Sums of squares for a spin-½ chain with XYY and ZX terms

Each site n ∈ ℤ has a spin ½, with Pauli matrices Xₙ, Yₙ, Zₙ, and

H = Σₙ [−XₙYₙ₊₁Yₙ₊₂ − 2 ZₙXₙ₊₁].

Bound the ground-state energy per site, e, by writing H as a constant plus squares.

Bounds are rounded outwards (lower ones down, upper ones up). Gaps come from the printed numbers, unless stated otherwise.

Term by term, e ≥ −3. Anticommuting terms do better, with a term shared among its translates where that helps: (−Z₁X₂ − Z₂X₃)² = 2 and (−(1/3)X₁Y₂Y₃ − (1/3)X₂Y₃Y₄ − (1/3)X₃Y₄Y₅)² = 1/3, so e ≥ −√2 − √(1/3) ≥ −1.992.

A square A†A has a nonnegative mean, and a Pauli string's lies in [−1, 1]. Write ≃ for equality once summed over translates.
A = 10 − 4Z₂X₃ − 6Z₃X₄ − 3X₁Y₂Y₃ − 2X₃Y₄Y₅ has A†A = 165 − 80Z₂X₃ − 120Z₃X₄ + 24X₁X₂Z₃ − 60X₁Y₂Y₃ − 40X₃Y₄Y₅ − 24Y₃Z₄Y₅ + 16Z₂Y₄Y₅ ≃ 165 − 200Z₁X₂ + 24X₁X₂Z₃ − 100X₁Y₂Y₃ − 24Y₁Z₂Y₃ + 16Z₁Y₃Y₄.
B = 3Z₂X₃ + 2Z₃X₄ − 2X₁Y₂Y₃ − 2X₂Y₃Y₄ − 2X₃Y₄Y₅ has B†B = 25 − 12X₁X₂Z₃ − 8X₂X₃Z₄ + 12Y₂Z₃Y₄ + 8Y₃Z₄Y₅ − 12Z₂Y₄Y₅ ≃ 25 − 20X₁X₂Z₃ + 20Y₁Z₂Y₃ − 12Z₁Y₃Y₄.
The summand of H is then ≃ 0.01 A†A + 0.012 B†B − 1.95 − 0.016 Z₁Y₃Y₄, so e ≥ −1.95 − 0.016 = −1.966.

A better choice:
C = 11 − 5Z₂X₃ − 7Z₃X₄ − 3Z₄X₅ − iY₁Z₃ − X₁Y₂Y₃ has C†C = 206 − 110Z₂X₃ − 154Z₃X₄ − 66Z₄X₅ + 10X₁X₂Z₃ − 22X₁Y₂Y₃ + 10Y₁Z₂Y₃ + 30Z₂X₃Z₄X₅ + 6X₁Y₂Y₃Z₄X₅ ≃ 206 − 330Z₁X₂ + 10X₁X₂Z₃ − 22X₁Y₂Y₃ + 10Y₁Z₂Y₃ + 30Z₁X₂Z₃X₄ + 6X₁Y₂Y₃Z₄X₅.
D = 4Z₁X₂ − 3Z₃X₄ − 2iY₁Z₃ − X₁Y₂Y₃ has D†D = 30 − 16X₁X₂Z₃ + 8Y₁Z₂Y₃ − 24Z₁X₂Z₃X₄.
E = 11 − 4Z₃X₄ + Z₄X₅ − 7X₁Y₂Y₃ − 4X₂Y₃Y₄ − 6X₃Y₄Y₅ has E†E = 239 − 88Z₃X₄ + 22Z₄X₅ − 154X₁Y₂Y₃ + 32X₂X₃Z₄ − 88X₂Y₃Y₄ − 12X₃X₄Z₅ − 132X₃Y₄Y₅ − 48Y₃Z₄Y₅ − 14X₁Y₂Y₃Z₄X₅ ≃ 239 − 66Z₁X₂ + 20X₁X₂Z₃ − 374X₁Y₂Y₃ − 48Y₁Z₂Y₃ − 14X₁Y₂Y₃Z₄X₅.
The summand of H is then ≃ 0.00559 C†C + 0.0064 D†D + 0.00234 E†E − 1.9028 − 0.00086 Z₁X₂ − 0.0003 X₁X₂Z₃ − 0.00186 X₁Y₂Y₃ + 0.00522 Y₁Z₂Y₃ − 0.0141 Z₁X₂Z₃X₄ − 0.00078 X₁Y₂Y₃Z₄X₅, so e ≥ −1.92592, after subtracting the sizes of the leftover strings.

Matrix-product states of bond dimension χ give e ≤ −1.590 (χ = 2), −1.665 (χ = 4), −1.682 (χ = 8), −1.685 (χ = 16) and −1.687 (χ = 32). From its unrounded means, the best has ⟨C†C⟩ = 11, ⟨D†D⟩ = 9.8 and ⟨E†E⟩ = 43.6. With their weights these contribute 0.061 + 0.063 + 0.102 = 0.226 to its excess of about 0.239 over −1.92592, and the leftover strings the rest. The best product state found has −1.000, which puts the correlation energy at about 0.687. Gaps to −1.687 below are fractions of that.

A semidefinite program finds the best squares built from all strings, of limited length, in a window of sites, with leftover terms of H bounded by their size:

most factors | most sites spanned | window | strings | e ≥ | gap | time
1 | 1 | 4 | 13 | −3 | 191% | 0.01 s
1 | 1 | 12 | 37 | −3 | 191% | 0.03 s
2 | 2 | 4 | 40 | −2.018 | 48% | 0.04 s
2 | 2 | 10 | 112 | −1.947 | 38% | 0.5 s
2 | 3 | 6 | 100 | −1.874 | 27% | 0.3 s
3 | 3 | 4 | 112 | −2.00001 | 46% | 0.2 s
3 | 3 | 6 | 208 | −1.784 | 14% | 3 s
2 | 3 | 10 | 184 | −1.860 | 25% | 3 s

So −1.784 ≤ e ≤ −1.687. The lower bound comes from the row (3, 3, 6), by a separate certificate that is not printed. The row (2, 3, 6) falls from −1.874 to −1.922 when the squares may not use Yₙ anywhere, −1.909 without XₙYₙ₊₁, −1.899 without Zₙ, −1.897 without XₙXₙ₊₁, −1.893 without Xₙ, −1.881 without YₙXₙ₊₂ and −1.881 without YₙZₙ₊₁. Dropping XₙZₙ₊₁ alone widens its unrounded gap by under 2%. Other strings, which it uses no more than these, were not tested.

uncertified mean | best row's optimum | trial state
XₙYₙ₊₁Yₙ₊₂ | 0.525 | 0.453
ZₙXₙ₊₁ | 0.629 | 0.617
XₙXₙ₊₁Zₙ₊₂ | 0.503 | 0.405
YₙZₙ₊₁Yₙ₊₂ | −0.299 | −0.260
ZₙXₙ₊₁Zₙ₊₂Xₙ₊₃ | 0.505 | 0.484
XₙYₙ₊₁Yₙ₊₂Zₙ₊₃Xₙ₊₄ | 0.530 | 0.404